Weighted Anderson clusters for the spin-½ Heisenberg chain of edge-sharing pentagons

Each cell n ∈ ℤ has spins aₙ, bₙ and cₙ of length ½ (ħ = 1), and

H = Σₙ [aₙ·bₙ₊₁ + bₙ·cₙ + cₙ·aₙ₊₁ + 0.5 aₙ·bₙ].

Bound the ground-state energy per cell, e, by sharing each coupling among its copies in a finite cluster, equally and then optimally.

Gaps come from the printed, rounded bounds.

If the translates of K add up to H, then e is at least K's lowest level. All bounds are verified and rounded outwards. On the consecutive sites a₁, b₁, c₁, a₂, b₂ (written a₁…b₂), equal shares give

K = a₁·b₂ + b₁·c₁ + c₁·a₂ + (1/4) (a₁·b₁ + a₂·b₂).

The sectors of K begin at −(6 + √65)/8 ≈ −1.758 for total spin ½ (5 multiplets), −0.673 for 3/2 (4) and 0.875 for 5/2 (1). So e ≥ −1.758.

On a₁…c₂, equal shares give

K = a₁·b₂ + (1/2) (b₁·c₁ + b₂·c₂) + c₁·a₂ + (1/4) (a₁·b₁ + a₂·b₂).

The sectors of K begin at −1.6773 for total spin 0 (5 multiplets), −1.612 for 1 (9), −0.463 for 2 (5) and 0.875 for 3 (1). So e ≥ −1.678.

The lowest multiplet has ⟨b₁·c₁⟩ = −0.18 and ⟨b₂·c₂⟩ = −0.37; ⟨a₁·b₁⟩ = −0.35 and ⟨a₂·b₂⟩ = 0.03. To first order, moving part of a positive coupling to a copy with a higher mean raises the level. Optimizing and rounding gives

K = a₁·b₂ + 0.5 b₁·c₁ + 0.5 b₂·c₂ + c₁·a₂ + 0.1 a₁·b₁ + 0.4 a₂·b₂.

The sectors of K begin at −1.630 for total spin 0, −1.633 for 1, −0.541 for 2 and 0.875 for 3. So e ≥ −1.633. This cluster's −1.632 in the table below uses the shares before rounding.

Matrix-product states of bond dimension χ give e ≤ −1.151 (χ = 2), −1.299 (χ = 4), −1.326 (χ = 8), −1.340 (χ = 16) and −1.344 (χ = 32 to 48). For 12 of the 25 clusters tried, picked by their results, the table has the lower bound with equal shares, that level's total spin, and the bound with optimized shares. A gap is the distance to −1.344 as a fraction of |e| ≈ 1.344.

cluster | spins | states | equal shares | total spin | gap | optimized | gap | time
a₁…b₂ | 5 | 32 | −1.758 | ½ | 31% | −1.758 | 31% | 0.01 s
a₁…c₂ | 6 | 64 | −1.678 | 0 | 25% | −1.632 | 21% | 0.02 s
c₁…c₃ | 7 | 128 | −1.517 | ½ | 13% | −1.517 | 13% | 0.03 s
b₁…c₃ | 8 | 256 | −1.541 | 0 | 15% | −1.444 | 7.4% | 0.07 s
a₁…c₃ | 9 | 512 | −1.571 | ½ | 17% | −1.436 | 6.8% | 0.1 s
a₁…a₄ | 10 | 1024 | −1.608 | 0 | 20% | −1.435 | 6.8% | 0.2 s
b₁…b₄ | 10 | 1024 | −1.608 | 0 | 20% | −1.435 | 6.8% | 0.2 s
c₁…c₄ | 10 | 1024 | −1.459 | 1 | 8.6% | −1.420 | 5.7% | 0.07 s
a₁…b₄ | 11 | 2048 | −1.489 | ½ | 11% | −1.417 | 5.4% | 0.2 s
a₁…c₄ | 12 | 4096 | −1.528 | 0 | 14% | −1.417 | 5.4% | 0.5 s
c₁…c₅ | 13 | 8192 | −1.467 | ½ | 9.2% | −1.394 | 3.7% | 0.5 s
a₁…b₅ | 14 | 16384 | −1.452 | 0 | 8.0% | −1.387 | 3.2% | 2 s

So −1.387 ≤ e ≤ −1.344. The lower bound comes from the row a₁…b₅, by a separate certificate that is not printed. Optimized, b₁…c₃ already beats the −1.452 of 14 spins with equal shares. On a₁…b₄ optimizing gains 0.072. With the rest kept equal, reweighting aₙ·bₙ₊₁, bₙ·cₙ and cₙ·aₙ₊₁ alone recovers 84% of the unrounded gain; aₙ·bₙ alone, 2% (separate gains need not add up).

On a₁…b₅, the rounded shares below, listed from left to right, prove e ≥ −1.389. This cluster's −1.387 in the table above uses the shares before rounding. At the optimum, some state of the lowest level gives all copies of a term one mean. The means are uncertified.

term | copies' means at equal shares | new shares | common mean at the optimum | trial state
aₙ·bₙ₊₁ | −0.56, −0.46, −0.46, −0.56 | 0.11, 0.39, 0.38, 0.12 | −0.454 | −0.431
bₙ·cₙ | −0.54, −0.39, −0.44, −0.41 | 0.11, 0.26, 0.37, 0.26 | −0.448 | −0.440
cₙ·aₙ₊₁ | −0.41, −0.44, −0.39, −0.54 | 0.26, 0.37, 0.27, 0.1 | −0.448 | −0.440
aₙ·bₙ | −0.26, 0.06, −0.13, 0.06, −0.26 | 0.01, 0.14, 0.2, 0.14, 0.01 | −0.072 | −0.068

Periodic rings have the uncertified energies per cell −1.2714 for 3 cells (above [−1.387, −1.344]), −1.4155 for 4 (below) and −1.3295 for 5 (above).

With coupling J on aₙ·bₙ, the cluster a₁…c₂ has these rounded best shares. The upper bounds use χ ≤ 16.

J | equal-share bound | shares of bₙ·cₙ | aₙ·bₙ | e ≥ | e ≤
0.25 | −1.642 | 0.5, 0.5 | 0.05, 0.2 | −1.621 | −1.328
0.75 | −1.724 | 0.6, 0.4 | 0.2, 0.55 | −1.653 | −1.362
1 | −1.783 | 0.6, 0.4 | 0.3, 0.7 | −1.685 | −1.397
1.5 | −1.938 | 0.75, 0.25 | 0.5, 1 | −1.761 | −1.541